Certified bond orders and charges of 5-aminopentadienal in the Hubbard model

The molecule is C₅H₇NO, with the SMILES NC=CC=CC=O. Its seven heavy atoms, numbered in that order, have one π orbital each, and the six bonds are 1–2–…–7. The Hamiltonian is H = −t Σ hᵢⱼ + Σ εᵢnᵢ + U Σ nᵢ↑nᵢ↓, where hᵢⱼ = Σσ (c†ᵢσ cⱼσ + h.c.) hops along a bond. Here t = 1 and U = 1.5, so energies are in units of t. The site energy εᵢ is −2.25 on nitrogen 1, −1 on oxygen 7, and 0 elsewhere.

Consider the lowest state of this finite lattice model with eight π electrons and total spin S = Sᶻ = 0, or the equal mixture if there are several. We bound its expectation values of 12 local operators X, such as h₆₇, n₁, n₆↑n₆↓ and S₆·S₇. A bond's order is ⟨hᵢⱼ⟩/2.

Bounds are rounded outwards (lower ones down, upper ones up). Ratios and percentages come from the printed numbers.

The Hückel levels are −2.694, −1.926, −1.406, −0.577, 0.358, 1.204 and 1.791, so eight free electrons close a shell below a gap of 0.935. Atom by atom, the frontier orbitals are (0.24, −0.40, −0.48, 0.13, 0.55, 0.19, −0.44) at −0.577 and (0.21, −0.53, −0.01, 0.54, −0.18, −0.48, 0.35) at 0.358. A Lanczos vector of spin 0 over 1225 determinants shows that the lowest singlet has ⟨H⟩ ≤ −9.6506, against −9.4227 for the best determinant found, a correlation energy of 0.2279. So that singlet's ⟨X⟩ lies between the least and greatest values over all moments that obey its ceiling on ⟨H⟩, make ⟨A†B⟩ a positive semidefinite matrix, and have ⟨A†Z⟩ = 0 for Z = Σnᵢ − 8 and the total Sᶻ and S⁺. They are also invariant under spin rotations. A and B run over 1, cᵢσ, nᵢ, nᵢ↑nᵢ↓, cᵢ↑cᵢ↓ and the spins Sᵢ and the families below, together with adjoints, spin-rotated images and i ↔ j.

level | added | moments | ⟨H⟩ ≥ | room under the ceiling | room/correlation energy | seconds for all X
1 | nᵢ↓cᵢ↑ on the 7 atoms | 224 | −9.8114 | 0.1608 | 71% | 2.6
2 | Sᶻᵢcⱼ↑ + S⁻ᵢcⱼ↓ on the 6 bonds; Sᶻᵢcₖ↑ + S⁻ᵢcₖ↓ on the 5 pairs i, k two bonds apart | 608 | −9.6782 | 0.0276 | 12% | 15
3 | c†c and cc on all 21 pairs (the D, Q and G conditions); nᵢcⱼ↑ on the 6 bonds; c†ⱼ↓cᵢ↑cᵢ↓ on the 6 bonds | 1728 | −9.6555 | 0.0049 | 2.2% | 180
4 | stationarity conditions, ⟨[H, A†B]⟩ = 0, true of any eigenstate, for A and B of the form cᵢ↑ or nᵢ↓cᵢ↑ | 1728 | −9.6546 | 0.0040 | 1.8% | 170

Each end of each interval on ⟨X⟩ has its own verified certificate.

X | free electrons | level 1 | level 2 | level 3 | level 4 | trial state
h₁₂ | 0.829 | [0.39, 1.39] | [0.66, 1.10] | [0.7893, 0.9680] | [0.8627, 0.8914] | 0.8786
h₂₃ | 1.491 | [0.91, 1.76] | [1.28, 1.62] | [1.4025, 1.5415] | [1.4623, 1.4894] | 1.4778
h₃₄ | 1.152 | [0.58, 1.55] | [0.86, 1.28] | [0.977, 1.154] | [1.050, 1.083] | 1.065
h₄₅ | 1.380 | [0.80, 1.72] | [1.22, 1.57] | [1.3427, 1.4847] | [1.4044, 1.4292] | 1.4187
h₆₇ | 1.355 | [1.05, 1.83] | [1.33, 1.67] | [1.4500, 1.5897] | [1.5117, 1.5377] | 1.5260
h₆₇ − h₁₂ | 0.526 | [−0.15, 1.25] | [0.32, 0.92] | [0.5162, 0.7666] | [0.6243, 0.6715] | 0.6474
n₁ | 1.861 | [1.54, 1.97] | [1.716, 1.894] | [1.7773, 1.8513] | [1.8120, 1.8216] | 1.8165
n₆ | 0.737 | [0.60, 1.20] | [0.74, 0.99] | [0.8095, 0.9098] | [0.8541, 0.8634] | 0.8581
n₁↑n₁↓ | 0.866 | [0.55, 0.97] | [0.725, 0.895] | [0.7839, 0.8546] | [0.8170, 0.8262] | 0.8214
n₆↑n₆↓ | 0.136 | [0.02, 0.33] | [0.083, 0.200] | [0.1129, 0.1618] | [0.1341, 0.1397] | 0.1367
S₁·S₂ | −0.064 | [−0.41, 0.41] | [−0.143, −0.034] | [−0.1013, −0.0591] | [−0.0821, −0.0743] | −0.0788
S₆·S₇ | −0.172 | [−0.58, 0.58] | [−0.375, −0.212] | [−0.3314, −0.2631] | [−0.3038, −0.2904] | −0.2975

Level 2 proves that bond 6–7 has a higher order than 1–2, that the interaction lowers ⟨S₆·S₇⟩ and that atom 6 has a positive π charge. Subtracting level 4's intervals of h₆₇ and h₁₂ would give [0.6203, 0.6750], 1.16 times as wide as bounding the difference itself. Stationarity narrows the intervals by 80% for S₆·S₇ up to 91% for n₆.

A worse trial state raises the ceiling. At level 3 the interval for h₁₂ then grows like this:

ceiling raised by | room | interval | width/√room
0 | 0.0049 | [0.7893, 0.9680] | 2.6
0.005 | 0.0099 | [0.7508, 1.0059] | 2.6
0.01 | 0.0149 | [0.7213, 1.0348] | 2.6
0.07 | 0.0749 | [0.5228, 1.2246] | 2.6

From the first row to the third, the width goes as the room to the power 0.51, near the ½ expected if the least energy at fixed ⟨X⟩ is quadratic in ⟨X⟩.